Exactly solvable pieces for the SU(3) Heisenberg model on a partly triangle-decorated Union Jack lattice, J = (1, 1, 1, 1)

SU(3) spins, each with three colours, sit on the infinite Union Jack lattice with an extra site joined to both ends of each bond of one kind. Its 2D cell has six sites (A, B, C1 to C4), and A(1,0) is A shifted by (1,0) cells. Each cell's 14 bonds form four symmetry classes:
class 1, J₁ = 1: A–A(1,0), A–A(0,1) (original bonds, making a connected net)
class 2, J₂ = 1: A–B, A–B(1,0), A–B(0,−1), A–B(1,−1) (original bonds, making a connected net)
class 3, J₃ = 1: A–C1, A–C2, A–C3, A–C4(1,−1) (making four-arm stars)
class 4, J₄ = 1: B–C1, B–C2(0,1), B–C3(−1,0), B–C4 (making four-arm stars)
H = Σ J Pᵢⱼ counts each bond once, and Pᵢⱼ swaps two sites' colours. Bound the ground-state energy per site, e.

Decimal bounds are rounded outwards (lower ones down, upper ones up). Gaps and percentages come from the printed numbers.

Let pₖ be the mean of ⟨P⟩ over class k. The classes have 1/3, 2/3, 2/3 and 2/3 bonds per site, so e = (1/3)p₁ + (2/3)p₂ + (2/3)p₃ + (2/3)p₄. An operator inequality on a small piece, averaged over its symmetry copies, constrains p₁, p₂, p₃ and p₄ in any state. Minimizing e under such constraints gives a lower bound. A piece's sites are numbered as listed. The sum C of all swaps within a set equals Σ (column − row) over the boxes of its Young diagram, which has at most three rows, and subsets' diagrams combine by the Littlewood–Richardson rule. Diagrams are given by row lengths, in the order of the C terms.

Single bonds allow −1 ≤ p₁, p₂, p₃, p₄ ≤ 1, so e ≥ −7/3, with the optimum p = (−1, −1, −1, −1).

Stars.
(a) On the four-arm star {B, C1, C4, C2(0,1), C3(−1,0)}, P₁₂+P₁₃+P₁₄+P₁₅ = C(1…5) − C(2…5) has minimum −2, at [2,2,1] [2,2] (C = −2, 0) and [3,1,1] [3,1] (C = 0, 2), and next −1, at [4,1] [4] (C = 5, 6). Its four bonds of class 4 give 4p₄ ≥ −2, which the last optimum's −4 violates.
(b) On the eight-arm star {A, B, C1, C2, C3, B(1,0), B(0,−1), B(1,−1), C4(1,−1)}, P₁₂+P₁₃+P₁₄+P₁₅+P₁₆+P₁₇+P₁₈+P₁₉ = C(1…9) − C(2…9) has minimum −2, at [4,4,1] [4,4] (C = 6, 8), [5,3,1] [5,3] (C = 8, 10), [6,2,1] [6,2] (C = 12, 14) and others, and next −1. Its bonds 1–2, 1–6, 1–7, 1–8 (class 2) and 1–3, 1–4, 1–5, 1–9 (class 3) give 4p₂ + 4p₃ ≥ −2, which the last optimum's −8 violates.
(c) The eight-arm star {A, C1, C2, C3, A(1,0), A(−1,0), A(0,1), A(0,−1), C4(1,−1)} has the levels of (b). Its bonds 1–5, 1–6, 1–7, 1–8 (class 1) and 1–2, 1–3, 1–4, 1–9 (class 3) give 4p₁ + 4p₃ ≥ −2, which the last optimum's −8 violates.
(d) The eight-arm star {B, A, C1, C4, A(−1,0), A(0,1), C2(0,1), C3(−1,0), A(−1,1)} has the levels of (b). Its bonds 1–2, 1–5, 1–6, 1–9 (class 2) and 1–3, 1–4, 1–7, 1–8 (class 4) give 4p₂ + 4p₄ ≥ −2, which the last optimum's −8 violates.
By (a), (b), (c) and (d), e = (1/12)(4p₄) + (1/12)(4p₂ + 4p₃) + (1/12)(4p₁ + 4p₃) + (1/12)(4p₂ + 4p₄) ≥ −1/6 − 1/6 − 1/6 − 1/6 = −2/3, now at p = (0, 0, −1/2, −1/2).

Simplices gain nothing, as p = (0, 0, −1/2, −1/2) still satisfies both inequalities kept for these pieces: p₁ + 2p₂ ≥ −3, from equal weights on the triangle {A, B, A(0,1)}; and p₂ + p₃ + p₄ ≥ −3, from equal weights on the triangle {A, B, C1}.

Complete multipartite pieces.
(e) On the square {A, B, C1, A(−1,0)} (opposite corners first), P₁₃+P₁₄+P₂₃+P₂₄ = C(1…4) − C(3,4) − C(1,2) has minimum −2, at [2,1,1] [2] [1,1] (C = −2, 1, −1) and [2,2] [2] [2] (C = 0, 1, 1), up to swapping like groups of sites, and next 0, for example at [2,1,1] [1,1] [1,1] (C = −2, −1, −1). Its bonds 1–4 (class 1), 2–4 (class 2), 1–3 (class 3) and 2–3 (class 4) give p₁ + p₂ + p₃ + p₄ ≥ −2, which the last optimum's −1 satisfies.
They gain nothing, as p = (0, 0, −1/2, −1/2) still satisfies all 6 inequalities kept for these pieces. The others aren't listed here.

Pieces with weighted inner bonds gain nothing, as p = (0, 0, −1/2, −1/2) still satisfies all 95 inequalities kept for these pieces, which aren't listed here.

Trial states give upper bounds.
A group of n sites, antisymmetrized in n colours, has P = −1 inside. Between groups of n and m sites with s colours in common, ⟨P⟩ = s/(nm).
Colour {A, B(1,−1), C4(1,−1)} with 1,2,3, {B, C2(0,1), C3(−1,0)} with 1,2,3, {C1} with 1, {C2} with 1, {C4, A(−1,1), C3(−1,1)} with 1,2,3, {B(0,1), C4(0,1), C2(0,2)} with 1,2,3, {C1(0,1)} with 1 and {A(0,2), C1(0,2), C3(0,2)} with 1,2,3, and repeat by (1,0) and (0,3). Then p₁ = 1/3, p₂ = (−1 + 11 × 1/3)/12 = 2/9, p₃ = (5 × (−1) + 7 × 1/3)/12 = −2/9 and p₄ = (5 × (−1) + 7 × 1/3)/12 = −2/9, so e ≤ −1/27 < −0.0370.
Random colours have e = 7/9, and the trial state gains 22/27 on that.

Each row keeps the pieces above it, except in the last column. Gaps run from the exact fractions above to the −1/27 of the trial state, relative to that gain.
pieces added | inequalities kept for these pieces (the strongest for each left side) | e ≥ | gap | e ≥ from these and single bonds
single bonds | 8 | −2.3334 | 282% | −2.3334
stars | 29 | −0.6667 | 77% | −0.6667
simplices | 2 | −0.6667 | 77% | −2.3334
complete multipartite pieces | 6 | −0.6667 | 77% | −1.5000
pieces with weighted inner bonds | 95 | −0.6667 | 77% | −1.2667
The last column also rests on:
  4p₂ ≥ −2, from equal weights on the square {A, A(1,0), B(1,0), B(1,−1)} (opposite corners first)
  −p₂ + 2p₃ + 2p₄ ≥ −3, from weights 2 (1–2, 1–3) and −1 (2–3) on the triangle {C1, A, B}
  p₁ + 3p₂ + 2p₃ + 2p₄ ≥ −4, from weights 2 (3–4, 3–5) and 1 (1–2, 1–3, 1–4, 1–5) on the 5-site piece {A, C2, B, C1, A(−1,0)}
  2p₁ + 2p₂ + 2p₃ + 2p₄ ≥ −4, from weights 2 (3–4, 3–5) and 1 (1–2, 1–3, 1–4, 1–5) on the 5-site piece {B, C4, A, C1, A(−1,0)}
  for complete multipartite pieces, e = (1/3)p₃ + (1/3)p₄ + (1/3)(p₁ + p₂ + p₃ + p₄) + (1/12)(4p₂) ≥ −1/3 − 1/3 − 2/3 − 1/6 = −3/2
  for pieces with weighted inner bonds, e = (1/15)(−p₂ + 2p₃ + 2p₄) + (1/5)(p₁ + 3p₂ + 2p₃ + 2p₄) + (1/15)(2p₁ + 2p₂ + 2p₃ + 2p₄) ≥ −1/5 − 4/5 − 4/15 = −19/15
Of the inequalities kept in all rows together, 121 aren't printed above, as no bound in the table needs them.

So −0.6667 ≤ e ≤ −0.0370. The trial state leaves slack 10/9 in (a), 2 in (b), 22/9 in (c) and 2 in (d). Multiplied by 1/12, 1/12, 1/12 and 1/12, that is 15%, 26%, 32% and 26% of the gap of 17/27 (99% in all, owing to rounding). With e ≤ −1/27, single bonds and the lettered inequalities force p₃ ≤ 0.945; −0.500 ≤ p₄ ≤ 0.945.

With unweighted pieces alone, the bound depends on the number of colours as follows:
colours | inequalities that decide | e ≥
2 | 4p₁ ≥ −1 (four-arm star); p₂ + p₃ + p₄ ≥ 0 (triangle) | −1/12
3 | 4p₄ ≥ −2 (four-arm star); 4p₂ + 4p₃ ≥ −2 (eight-arm star); 4p₁ + 4p₃ ≥ −2 (eight-arm star); 4p₂ + 4p₄ ≥ −2 (eight-arm star) | −2/3
4 | 4p₄ ≥ −3 (four-arm star); 4p₂ + 4p₃ ≥ −3 (eight-arm star); 4p₁ + 4p₃ ≥ −3 (eight-arm star); 4p₂ + 4p₄ ≥ −3 (eight-arm star) | −1
5 | p₄ ≥ −1 (bond); 4p₂ + 4p₃ ≥ −4 (eight-arm star); 4p₁ + 4p₃ ≥ −4 (eight-arm star); 4p₂ + 4p₄ ≥ −4 (eight-arm star) | −4/3
6 | p₄ ≥ −1 (bond); 4p₂ + 4p₃ ≥ −5 (eight-arm star); 4p₁ + 4p₂ + 4p₃ ≥ −5 (twelve-arm star) | −3/2
8 | p₄ ≥ −1 (bond); 4p₂ + 4p₃ ≥ −7 (eight-arm star); 4p₁ + 4p₂ + 4p₃ ≥ −7 (twelve-arm star) | −11/6